10 + 5 + 4 unequal charges on the sphere S² with the Coulomb repulsion 1/r

19 classical particles lie on the unit sphere in ℝ³: 10 of kind A with charge q = 1, 5 of kind B with charge q = 2 and 4 of kind C with charge q = 4. A pair at chord distance r has the energy qq′ times 1/r. Enclose the lowest total energy E₀.

Bounds are rounded outwards (lower ones down, upper ones up). Unless stated otherwise, gaps come from the printed bounds.

With t = x·y = 1 − r²/2, two unit charges have f(t) = 1/(2 − 2t)^(1/2). The zonal polynomials of S² are P₁ = t, P₂ = (3t² − 1)/2, P₃ = (5t³ − 3t)/2, P₄ = (35t⁴ − 30t² + 3)/8, … By the addition theorem, Σ_ij z_i z_j P_k(t_ij) ≥ 0 for any weights z.

First take z = q. Then any h = Σ c_k P_k ≤ f with c₁, c₂, … ≥ 0 gives E₀ ≥ [1296c₀ − 94h(1)]/2, as Σq = 36 and Σq² = 94. That is the Delsarte–Yudin problem for M = 648/47 ≈ 13.787 equal particles. If their low multipoles vanished, a particle's partners would have Σ t^j = M⟨t^j⟩ − 1, with the uniform average ⟨t^j⟩, that is −1, 3.5957, −1, 1.7574, −1, 0.9696, … The best h of degree m touches f at the nodes t of their Gauss or Radau rule, with weights w, and proves 47 Σ w f. The table uses the unrounded t and w.
m | t (w) | f(t) | lower bound
1 | −0.078 (12.79) | 0.6810 | 409.2
2 | −1 (3.13), 0.220 (9.66) | 0.5000, 0.8008 | 437.0
3 | −0.627 (6.1), 0.423 (6.69) | 0.5543, 0.9308 | 451.4
4 | −1 (1.27), −0.404 (6.05), 0.495 (5.47) | 0.5000, 0.5968, 0.9955 | 455.40
5 | −0.863 (2.46), −0.281 (5.29), 0.517 (5.04) | 0.5180, 0.6248, 1.018 | 456.22

A single h touches f at the same t for all pairs, whatever their charges. Instead give pairs of the kinds a and b their own h_ab = c_ab + Σ G_k[a, b] P_k ≤ f. If the matrices G_k are positive semidefinite, each multipole term T_k = ½ Σ_ij q_i q_j G_k[a_i, a_j] P_k(t_ij) is nonnegative, and E is a constant plus Σ_pairs qq′(f − h_ab) + Σ T_k. A certificate of degree 3, checked in interval arithmetic, is
h_AA = 0.8251 + 0.572 P₁ + 0.328 P₂ + 0.177 P₃
h_AB = 0.8245 + 0.548 P₁ + 0.3 P₂ + 0.142 P₃
h_AC = 0.8174 + 0.505 P₁ + 0.25 P₂ + 0.096 P₃
h_BB = 0.8215 + 0.526 P₁ + 0.275 P₂ + 0.115 P₃
h_BC = 0.8122 + 0.484 P₁ + 0.229 P₂ + 0.077 P₃
h_CC = 0.7999 + 0.447 P₁ + 0.192 P₂ + 0.053 P₃
The G_k pass an exact positivity test, with determinants 6.3×10⁻⁷, 2.5×10⁻⁷, 1.8×10⁻⁷. The constant is qq′c_ab for each pair, less ½q² Σ_k G_k[a, a] for each particle:
E₀ ≥ 45 × 0.8251 + 100 × 0.8245 + 160 × 0.8174 + 40 × 0.8215 + 160 × 0.8122 + 96 × 0.7999 − 5 × 1.077 − 10 × 0.916 − 32 × 0.692 = 453.2769.

Semidefinite programs give the best certificates. The middle columns are the dual optimum's nearest shell with at least 0.05 partners, as t (partners), and are uncertified.
degree | A around A | A around B | A around C | B around B | B around C | C around C | lower bound | seconds
1 | 0.017 (9) | −0.013 (10) | −0.073 (10) | −0.042 (4) | −0.104 (5) | −0.169 (3) | 409.7 | 0.06
2 | 0.352 (7.61) | 0.311 (7.38) | 0.226 (7.03) | 0.269 (3.59) | 0.179 (3.44) | 0.079 (2.68) | 438.0 | 0.09
3 | 0.589 (5.64) | 0.538 (4.22) | 0.425 (5.05) | 0.483 (2.61) | 0.362 (2.69) | 0.224 (1.8) | 453.46 | 0.2
5 | 0.76 (3.57) | 0.689 (1.66) | 0.519 (4.58) | 0.61 (2.52) | 0.427 (2.16) | 0.219 (1.52) | 460.68 | 0.2
7 | 0.786 (1.69) | 0.698 (2.32) | 0.577 (4.82) | 0.6 (1.62) | 0.443 (2.37) | 0.273 (0.23) | 461.672 | 0.4
12 | 0.781 (1.24) | 0.705 (2.67) | 0.581 (4.97) | 0.613 (1.25) | 0.462 (2.12) | −0.239 (2.7) | 461.822 | 0.8
20 | 0.781 (1.26) | 0.705 (2.62) | 0.581 (4.99) | 0.613 (1.31) | 0.462 (2.09) | −0.238 (2.69) | 461.823 | 1.2

The best of 800 numerical descents (point group C1) has its nearest pairs in these ranges (up to four in a row).
pairs | t (partners) | energy of all such pairs
A around A | 0.8 to 0.73 (1.8), 0.39 to 0.11 (2.4), 0.02 to −0.03 (0.4), −0.17 to −0.28 (1.4) | 37.4016
A around B | 0.75 to 0.67 (3), 0.28 to 0.06 (2.2), −0.03 (0.2), −0.12 (0.2) | 84.4796
A around C | 0.62 to 0.51 (3.5), 0.09 to 0.03 (1.25), −0.06 (0.25), −0.13 to −0.17 (0.75) | 125.6816
B around B | 0.6 (0.4), 0.12 to 0.08 (0.8), 0.003 (0.4), −0.27 (0.4) | 27.0041
B around C | 0.51 to 0.42 (2.5), 0.33 (0.25), 0.03 to −0.01 (0.5), −0.39 (0.25) | 125.7848
C around C | 0.29 (0.5), −0.24 to −0.25 (1), −0.31 to −0.33 (1), −0.83 (0.5) | 61.7017
So 461.823 ≤ E₀ ≤ 462.054. Relative to the correlation energy (the 138.9 saved over random positions), the gap is 4.2% with a single h of degree 5, and with matrices 38% at degree 1, 17% at 2, 6.2% at 3, 0.99% at 5, 0.28% at 7, 0.17% at 12 and 0.17% at 20.

From unrounded values, the last gap comes from T₂ (13%), T₁ (12%), f − h on BC pairs (11%), f − h on AC pairs (9%) and other terms, each no larger (55% in all). In the degree-20 certificate, the top eigenvectors of G₁, G₂, …, times the charges, weight a C 3.34, 2.71, 1.97, 1.16, 0.33, −0.48, −1.19 times as much as an A, against the charge ratio 4.